TM gap above band 1 of a square photonic crystal of round rods, with plane group p4mm

Light in the plane of an infinite crystal obeys −∇²E = (2πν)² εE, for the field perpendicular to the plane, where ν is 1 over the vacuum wavelength. The cell is spanned by perpendicular vectors of length 1. With centres in fractional coordinates, ε = 12 in a disc of radius 0.15 centred at (0, 0); ε = 12 in a disc of radius 0.1 centred at (1/2, 1/2); and ε = 1 elsewhere. Bound max ν₁(k) and min ν₂(k) over the Brillouin zone.

Bounds, including that on |k|, are rounded outwards (lower ones down, upper ones up). So are the percentages that bound gap/midgap, which come from the printed bounds on ν.

Wave vectors are listed in the reciprocal basis, so exp(2πi G·r) is periodic for integers G = (h, j), and |G|² = h² + j². The discs fill f = π×0.15² ≈ 0.07069 and π×0.1² ≈ 0.03142 of the cell. So ε has mean 2.123 and Fourier coefficients 11 × Σ f F S, where F = 2J₁(x)/x at x = 2π|G| × radius, and S is the mean of exp(−2πi G·r) over the centres. These are the first few, with each entry calculated from unrounded values:

G | G² | x | F | S | coefficient
(1, 0) | 1 | 0.94, 0.63 | 0.893, 0.951 | 1, −1 | 0.366
(1, 1) | 2 | 1.33, 0.89 | 0.794, 0.904 | 1, 1 | 0.930
(2, 0) | 4 | 1.88, 1.26 | 0.617, 0.815 | 1, 1 | 0.761
(2, 1) | 5 | 2.11, 1.40 | 0.539, 0.773 | 1, −1 | 0.152
(2, 2) | 8 | 2.67, 1.78 | 0.339, 0.654 | 1, 1 | 0.490
(3, 0) | 9 | 2.83, 1.88 | 0.283, 0.617 | 1, −1 | 0.007
(3, 1) | 10 | 2.98, 1.99 | 0.232, 0.581 | 1, 1 | 0.382

Write [g] for a function's matrix in the kept plane waves. Ritz's method, with [ε], gives upper bounds. By Cauchy–Schwarz, multiplication by a positive g is at least the operator that is [1/g]⁻¹ on those waves and 0 on the rest. Apply that to g = c − ε, with a constant c > 12. The omitted waves then decouple and see ε = c. So replacing [ε] by c − [1/g]⁻¹ gives lower bounds, so long as each omitted wave has |k + G|² ≥ cν².

For example, at k = (1/2, 0) keep the two waves with |k + G|² = 0.25, the next having 1.25. The better standing wave puts 0.1021 + 0.0332 of its square in the discs, so ν₁² ≤ 0.25/(0.1353×12 + 0.8647×1), or ν₁ ≤ 0.317. For ν = 0.25, c ≈ 20.00, and the replacement's larger eigenvalue is c − 1/(0.1353×0.12500 + 0.8647×0.052632) ≈ 3.980, at most |k|²/ν² ≈ 4.000. So ν₁ ≥ 0.25 there.

Symmetry and time reversal leave 1/8 of the zone, a triangle with corners Γ = (0, 0), X = (1/2, 0) and M = (1/2, 1/2). There |k| ≤ 0.7072, so c = (least omitted |G| − 0.7072)²/0.47², rounded down, serves up to ν = 0.47. Where a coarse search puts the edges:

waves | next G² | c | ν₁ at M | ν₂ at X | time
13 | 5 | 10.5 | ≤ 0.343, no lower bound | ≤ 0.362, no lower bound | 4 ms
45 | 16 | 49 | [0.3264, 0.3308] | [0.3453, 0.3522] | 9 ms
137 | 45 | 163 | [0.32966, 0.33035] | [0.3500, 0.3511] | 29 ms
349 | 113 | 445 | [0.33012, 0.33028] | [0.35075, 0.35097] | 0.3 s

With 349 waves, the symmetry points and corners have:

k | vacuum ν² | ν₁ | ν₂
Γ | 0, 1 (×4) | [0.000, 0.001] | [0.435, 0.436]
X | 1/4 (×2) | [0.285, 0.286] | [0.350, 0.351]
M | 1/2 (×4) | [0.330, 0.331] | [0.417, 0.418]

The quadratic form is convex in k. So on a triangle, the top Ritz value in the centre's lowest state is greatest at a corner, and bounds ν₁ from above. Five triangles give ν₁ ≤ 0.3378:

corners | its ν there
Γ, X, (1/4, 1/4) | 0.0448, 0.3270, 0.2332
(1/4, 1/4), X, (1/2, 1/4) | 0.2461, 0.2994, 0.3263
(1/4, 1/4), (1/2, 1/4), (3/8, 3/8) | 0.2465, 0.3246, 0.3133
(3/8, 3/8), (1/2, 1/4), (1/2, 3/8) | 0.3160, 0.3115, 0.3274
(3/8, 3/8), (1/2, 3/8), M | 0.3198, 0.3257, 0.3378

For ν₂, take the lower-bound form, replace it by its tangent in k at the centre, and add a large penalty, of rank one, on its own lowest state there. The least eigenvalue is then at most ν₂², and concave in k, so it's least at a corner. Five triangles give ν₂ ≥ 0.3200:

corners | its ν there
Γ, (1/4, 0), (1/4, 1/4) | 0.4270, 0.4082, 0.3963
(1/4, 0), (3/8, 1/8), (1/4, 1/4) | 0.4067, 0.3805, 0.4022
(1/4, 0), X, (3/8, 1/8) | 0.4042, 0.3244, 0.3814
(1/4, 1/4), X, (1/2, 1/4) | 0.3901, 0.3200, 0.3636
(1/4, 1/4), (1/2, 1/4), M | 0.3758, 0.3694, 0.4014

Now bisect the worst cell repeatedly, each half keeping its parent's bound if that is better.

triangles | max ν₁ ≤ | min ν₂ ≥ | gap/midgap ≥ | time
1 + 1 | 0.4326 | 0.2989 | not proved | 87 ms
5 + 5 | 0.3378 | 0.3200 | not proved | 0.6 s
20 + 20 | 0.3303 | 0.3500 | 5.7% | 2.7 s
20 + 80 | 0.3303 | 0.3507 | 5.9% | 8.2 s

So 0.3303 < ν < 0.3507 has no TM mode. Conversely ν₁ ≥ 0.33012 at M and ν₂ ≤ 0.35097 at X, which encloses both edges and limits the ratio to 6.2%. Before rounding, the cutoff's uncertainty in those two levels makes up nearly all of the enclosures' combined width. Those two Ritz states hold 89% and 63% of their electric energy where ε = 12.

TE modes fill this gap: band 1 runs from 0 at Γ to above 0.469 at M.

With 145 waves and other sizes:

radius | max ν₁ | min ν₂
0.135, 0.085 | [0.350, 0.352] | [0.377, 0.380]
0.145, 0.095 | [0.335, 0.337] | [0.358, 0.361]
0.155, 0.105 | [0.323, 0.325] | [0.340, 0.343]
0.165, 0.115 | [0.311, 0.313] | [0.324, 0.326]

Raising ε anywhere lowers every frequency, so 0.337 < ν < 0.34 stays free of TM modes even if each radius errs independently by up to 0.005.